The scattering parameter of the finite-range potential r²(1 − r²)³ in four dimensions, ℓ = 0, bounded by its Born series

In the continuum in four dimensions, H = −∇² + g v(r) (ħ = 1, mass ½), with v(r) = r²(1 − r²)³ for r < 1 and v = 0 beyond. At zero energy and ℓ = 0 the radial function R approaches 1 − a/r². How tightly do N Born terms confine a at g = −100 and g = 1200, and what changes with ℓ = 1?

Bounds are rounded outwards (lower ones down, upper ones up), as is the limit on the eigenvalues x, but coefficients in formulas go to the nearest. Percentages, except shares of μ, come from the printed numbers.

Expand R = Σ(−g)ⁿfₙ from the free solution f₀ = 1. Later orders are bounded and solve −fₙ₊₁″ − 3fₙ₊₁′/r = v fₙ with fₙ₊₁′(1) = −2fₙ₊₁(1). Then a = m₀g − m₁g² + m₂g³ − …, with mₙ = fₙ₊₁(1).

v f₀ = r² − 3r⁴ + 3r⁶ − r⁸
f₁ = 1/80 − r⁴/24 + r⁶/16 − 3r⁸/80 + r¹⁰/120
m₀ = 1/240 ≈ 0.004166667
v f₁ = r²/80 − 3r⁴/80 − r⁶/240 + 7r⁸/40 − 7r¹⁰/20 + 7r¹²/20 − r¹⁴/5 + r¹⁶/16 − r¹⁸/120
f₂ = 7/57600 − r⁴/1920 + r⁶/1280 + r⁸/19200 − 7r¹⁰/4800 + r¹²/480 − r¹⁴/640 + r¹⁶/1440 − r¹⁸/5760 + r²⁰/52800
m₁ = 23/633600 ≈ 0.00003630051
v f₂ = 7r²/57600 − 7r⁴/19200 − r⁶/6400 + r⁸/450 − 37r¹⁰/9600 + r¹²/800 + 7r¹⁴/1200 − 47r¹⁶/3840 + 377r¹⁸/28800 − 13r²⁰/1440 + 221r²²/52800 − 403r²⁴/316800 + 73r²⁶/316800 − r²⁸/52800
f₃ = 109/96768000 − 7r⁴/1382400 + 7r⁶/921600 + r⁸/512000 − r¹⁰/54000 + 37r¹²/1612800 − r¹⁴/179200 − 7r¹⁶/345600 + 47r¹⁸/1382400 − 377r²⁰/12672000 + 13r²²/760320 − 17r²⁴/2534400 + 31r²⁶/17740800 − 73r²⁸/266112000 + r³⁰/50688000
m₂ = 1/3024000 ≈ 3.306878×10⁻⁷
m₃ = 191/63037440000, m₄ ≈ 2.778612×10⁻¹¹, m₅ ≈ 2.548474×10⁻¹³, m₆ ≈ 2.337447×10⁻¹⁵

These are moments of a positive measure μ on the eigenvalues x of the Birman–Schwinger kernel K = √v (−∇²)⁻¹ √v, and a = ∫ g dμ/(1 + gx). Here Tr K = 1/80 = 0.0125 and Tr K² = 1/11520 ≈ 0.000086806, which exceeds each x², so 0 < x < 1/107. For g > −107, Jensen's inequality for dμ shows that (g/240)/(1 + 23g/2640) is below a for repulsion and above it for attraction. For x dμ it gives a ≤ g/240 − (23g²/633600)/(1 + 22g/2415). For (1 − 107x)dμ, whose mean is (m₁ − 107m₂)/(m₀ − 107m₁) = 61/18795, it gives a ≥ 0.000432819g/(1 + 61g/18795) + 0.00373385g/(1 + g/107). With m₀m₂ − m₁² = 169/2810142720000, m₀m₃ − m₁m₂ ≈ 6.2064×10⁻¹³ and m₁m₃ − m₂² ≈ 6.3411×10⁻¹⁶, the two-point Gauss rule sharpens the first formula to (g/240 + 6.69947×10⁻⁶ g²)/(1 + 2651g/256880 + 0.0000105440g²). Decimals are shown rounded, while these formulas, the Born sums and the bounds use unrounded ones. The tables use such rules for N moments, fixing nodes at the ends of the range as needed (Radau, Lobatto), and gaps are relative to a as found by direct integration.

At g = −100 the sector has no bound state, since 100 < 107:
N | Born sum | lower | upper | gap
1 | −0.4167 | −6.37 | −0.41 | 125%
2 | −0.7797 | −5.97 | −3.23 | 57%
3 | −1.110 | −5.78 | −4.49 | 27%
4 | −1.413 | −5.52 | −4.7613 | 16%
5 | −1.691 | −4.861 | −4.76867 | 1.9%
6 | −1.946 | −4.7737 | −4.7690178 | 0.098%
7 | −2.180 | −4.769092 | −4.76902272 | 0.0015%
Direct integration (uncertified) gives −4.76902284, so the four-term sum misses by 70% and the Gauss rule by 0.16%.

At g = 1200 the series diverges, its radius being below m₀/m₁ ≈ 114.8:
N | Born sum | lower | upper | gap
1 | 5.000 | 0.409 | 5.00 | 883%
2 | −47.27 | 0.436 | 0.721 | 55%
3 | 524.2 | 0.472 | 0.619 | 28%
4 | −5759 | 0.5127 | 0.593 | 15%
5 | 63380 | 0.5137 | 0.5234 | 1.9%
6 | −697600 | 0.51993 | 0.5230 | 0.59%
7 | 7678000 | 0.51996 | 0.520275 | 0.061%
Direct integration (uncertified) gives 0.520215, so the upper bound has 91% of the slack at N = 4. The hard sphere's a ≤ 1 beats the upper bound up to N = 1.

With ℓ = 1, R approaches r − a/r³, R/r = Σ(−g)ⁿfₙ, f₀ = 1 and −fₙ₊₁″ − 5fₙ₊₁′/r = v fₙ with fₙ₊₁′(1) = −4fₙ₊₁(1):
v f₀ = r² − 3r⁴ + 3r⁶ − r⁸
f₁ = 1/160 − r⁴/32 + r⁶/20 − r⁸/32 + r¹⁰/140
m₀ = 1/1120 ≈ 0.0008928571
v f₁ = r²/160 − 3r⁴/160 − r⁶/80 + 11r⁸/80 − 11r¹⁰/40 + 79r¹²/280 − 37r¹⁴/224 + 59r¹⁶/1120 − r¹⁸/140
f₂ = 121/4515840 − r⁴/5120 + r⁶/3200 + r⁸/7680 − 11r¹⁰/11200 + 11r¹²/7680 − 79r¹⁴/70560 + 37r¹⁶/71680 − 59r¹⁸/443520 + r²⁰/67200
m₁ = 7/2534400 ≈ 2.761995×10⁻⁶
m₂ ≈ 9.688283×10⁻⁹, m₃ ≈ 3.488106×10⁻¹¹
Now Tr K = 1/160 = 0.00625 and Tr K² = 41/2822400 ≈ 0.000014527, so 0 < x < 1/262. For g > −262, 0.000258859g/(1 + 0.00132178g) + 0.000633998g/(1 + g/262) ≤ a ≤ g/1120 − (7g²/2534400)/(1 + 0.00350771g). At g = −100 that is −0.13237 ≤ a ≤ −0.13182, around the integrated −0.1320663, a gap of 0.42% instead of 27%. The Gauss rule (g/1120 + 1.07010×10⁻⁶ g²)/(1 + 0.00429195g + 2.42599×10⁻⁶ g²) gives a ≤ −0.1320606. Numerically, the largest x is 1/275.3 instead of 1/109.0, and its share of μ 81% instead of 94%.